Order of two Bloch levels at k = (0, 0, 1) in a body-centred tetragonal lattice with space group I4cm

A particle in the infinite continuum has H = −∇² + V, with

V = −C₁ + C₂ + 0.8 C₃
C₁ = sin 2z
C₂ = cos x cos y
C₃ = sin 2x sin y cos z − sin x sin 2y cos z

The coordinates are the phases bᵢ·r of the conventional cell's reciprocal basis, so ∇² = ∂x² + ∂y² + 0.25∂z², with energies in units of ħ²b₁²/2m. Reciprocal vectors G = (h, j, l) have integer entries with h + j + l even, and |G|² = h² + j² + 0.25l².

At Bloch vector k = (0, 0, 1), sector A is even under (x, y, z) → (−x, y, z + π), and odd under (−y, −x, z + π). Sector B is even under (−x, y, z + π) and (y, x, z + π). Bound their lowest levels, E_A and E_B, and Δ = E_B − E_A.

Bounds are rounded outwards (lower ones down, upper ones up), and each term in a sum's upper bound is rounded up. Percentages and bounds on Δ come from the printed numbers.

Term by term V ≥ −(1×1 + 1×1 + 0.8×2) = −3.6, and subdividing the cell proves V ≥ v = −2.37.

Sector A has symmetrized waves of kinetic energy 1, 2, 2, …, of which six are needed.

function | kinetic energy t | mean square
f₁ = cos x − cos y | 1 | 1
f₂ = cos x sin 2z − cos y sin 2z | 2 | 1/2
f₃ = sin x sin y cos z | 2.25 | 1/8
f₄ = cos 2x cos y − cos x cos 2y | 5 | 1/2
f₅ = sin 2x sin 2y cos z | 8.25 | 1/8
f₆ = sin 3x sin y cos z + sin x sin 3y cos z | 10.25 | 1/4

C₁f₁ = f₂
C₂f₁ = −(1/2) f₁ + (1/2) f₄
C₃f₁ = f₃ − f₅ + (1/2) f₆
Vf₁ = −0.5 f₁ − f₂ + 0.8 f₃ + 0.5 f₄ − 0.8 f₅ + 0.4 f₆

So f₁ has energy θ = 1 − 0.5 = 0.5, and squared couplings (after normalization) w₂ = 1²/2 = 0.5, w₃ = 0.8²/8 = 0.08, w₄ = 0.5²/2 = 0.125, w₅ = 0.8²/8 = 0.08 and w₆ = 0.4²/4 = 0.04. W = V − v is nonnegative with mean 1.87 in f₁, so Cauchy–Schwarz gives W ≥ |Wf₁⟩⟨Wf₁|/⟨f₁, Wf₁⟩ (Aronszajn). This rank-one term lifts the lowest level of −∇² + v from −1.37 to at least E, for any E between that and the next level, −0.37, at which Σ w/(t + v − E) ≤ 1.87²/(E + 1.37) − 1.87. At E = −0.59 the left side is 0.5/0.22 + 0.08/0.47 + 0.125/3.22 + 0.08/6.47 + 0.04/8.47 ≤ 2.273 + 0.171 + 0.039 + 0.013 + 0.005 = 2.501 and the right is at least 2.613, so E_A ≥ −0.59. V averages −0.5 in f₂, so f₁ + u f₂ has energy (0.5 − u + 0.75 u²)/(1 + 0.5 u²), and u = 0.73 gives E_A ≤ 0.14.

Sector B starts at t = 1, 2, 2, …, of which four are needed.

function | t | mean square
g₁ = cos x + cos y | 1 | 1
g₂ = cos x sin 2z + cos y sin 2z | 2 | 1/2
g₃ = cos 2x cos y + cos x cos 2y | 5 | 1/2
g₄ = sin 3x sin y cos z − sin x sin 3y cos z | 10.25 | 1/4

C₁g₁ = g₂
C₂g₁ = (1/2) g₁ + (1/2) g₃
C₃g₁ = (1/2) g₄
Vg₁ = 0.5 g₁ − g₂ + 0.5 g₃ + 0.4 g₄

Here θ = 1 + 0.5 = 1.5, and w₂ = 1²/2 = 0.5, w₃ = 0.5²/2 = 0.125 and w₄ = 0.4²/4 = 0.04. Now W has mean 2.87, and E = −0.46 lies between −1.37 and −0.37. The sum is 0.5/0.09 + 0.125/3.09 + 0.04/8.34 ≤ 5.556 + 0.041 + 0.005 = 5.602, against 2.87²/0.91 − 2.87 ≥ 6.181, so E_B ≥ −0.46. V averages 0.5 in g₂, so g₁ + u g₂ has energy (1.5 − u + 1.25 u²)/(1 + 0.5 u²), and u = 0.73 gives E_B ≤ 1.14.

So far −0.6 ≤ Δ ≤ 1.73, which leaves the order open. Now let P project on a sector's n functions of least kinetic energy, listed above or not. Ritz's upper bound ignores the rest. Schur's lower bound keeps the couplings to them, but lowers V to −2.37 among them. Aronszajn's lowers W = V + 2.37 ≥ 0 to WP(PWP)⁻¹PW, and also bounds the second level, which Temple's inequality needs.

sector | n | Ritz (upper) | Schur | Aronszajn | Temple | (upper − best lower)/splitting | time
A | 1 | 0.50 | −0.81 | −0.59 | no bound | 104% | 4 ms
A | 3 | 0.14 | −0.33 | −0.27 | no bound | 39% | 2 ms
A | 7 | 0.087 | 0.006 | 0.013 | −0.180 | 7.0% | 3 ms
A | 16 | 0.0395 | 0.0310 | 0.0314 | −0.0142 | 0.77% | 3 ms
A | 36 | 0.03270 | 0.03258 | 0.03258 | 0.03131 | 0.011% | 6 ms
A | 85 | 0.03259864 | 0.03259765 | 0.03259765 | 0.03257796 | 9.4×10⁻⁵% | 16 ms
B | 1 | 1.50 | −0.62 | −0.46 | no bound | 187% | 3 ms
B | 3 | 1.14 | 1.02 | 1.02 | 0.89 | 11% | 2 ms
B | 8 | 1.0888 | 1.0807 | 1.0809 | 1.0461 | 0.75% | 3 ms
B | 19 | 1.08251 | 1.08238 | 1.08238 | 1.08137 | 0.012% | 4 ms
B | 43 | 1.0824084 | 1.0824015 | 1.0824016 | 1.0822982 | 0.00065% | 6 ms

Hence 1.04980296 ≤ Δ ≤ 1.04981075, and A is lower. Among all the levels at this k (uncertified), E_A is band 2 and E_B is band 6.

First-order perturbation theory gives Δ = 1. Second order gives 0.5 − 0.5/1 − 0.08/1.25 − 0.125/4 − 0.08/7.25 − 0.04/9.25 ≈ −0.111 for A, which is provably too low, by about 14% of |Δ|. For B it gives 1.5 − 0.5/1 − 0.125/4 − 0.04/9.25 ≈ 0.964, which is provably too low, by about 11% of |Δ|.

Against E_A ≈ 0.0326, at n = 7 the Ritz value, 0.0868, is 0.0542 too high and the Schur bound, 0.0069, is 0.0257 too low. The omitted part of the state has mean kinetic energy 6.0 and mean potential −0.8 (uncertified), where the bound assumes −2.37. Giving every omitted function the least of their kinetic energies, 5, makes the Schur bound −0.0284, which multiplies its error by 2.4. Using the floor −3.6 instead makes the Schur bound −0.0441, which multiplies its error by 3.0.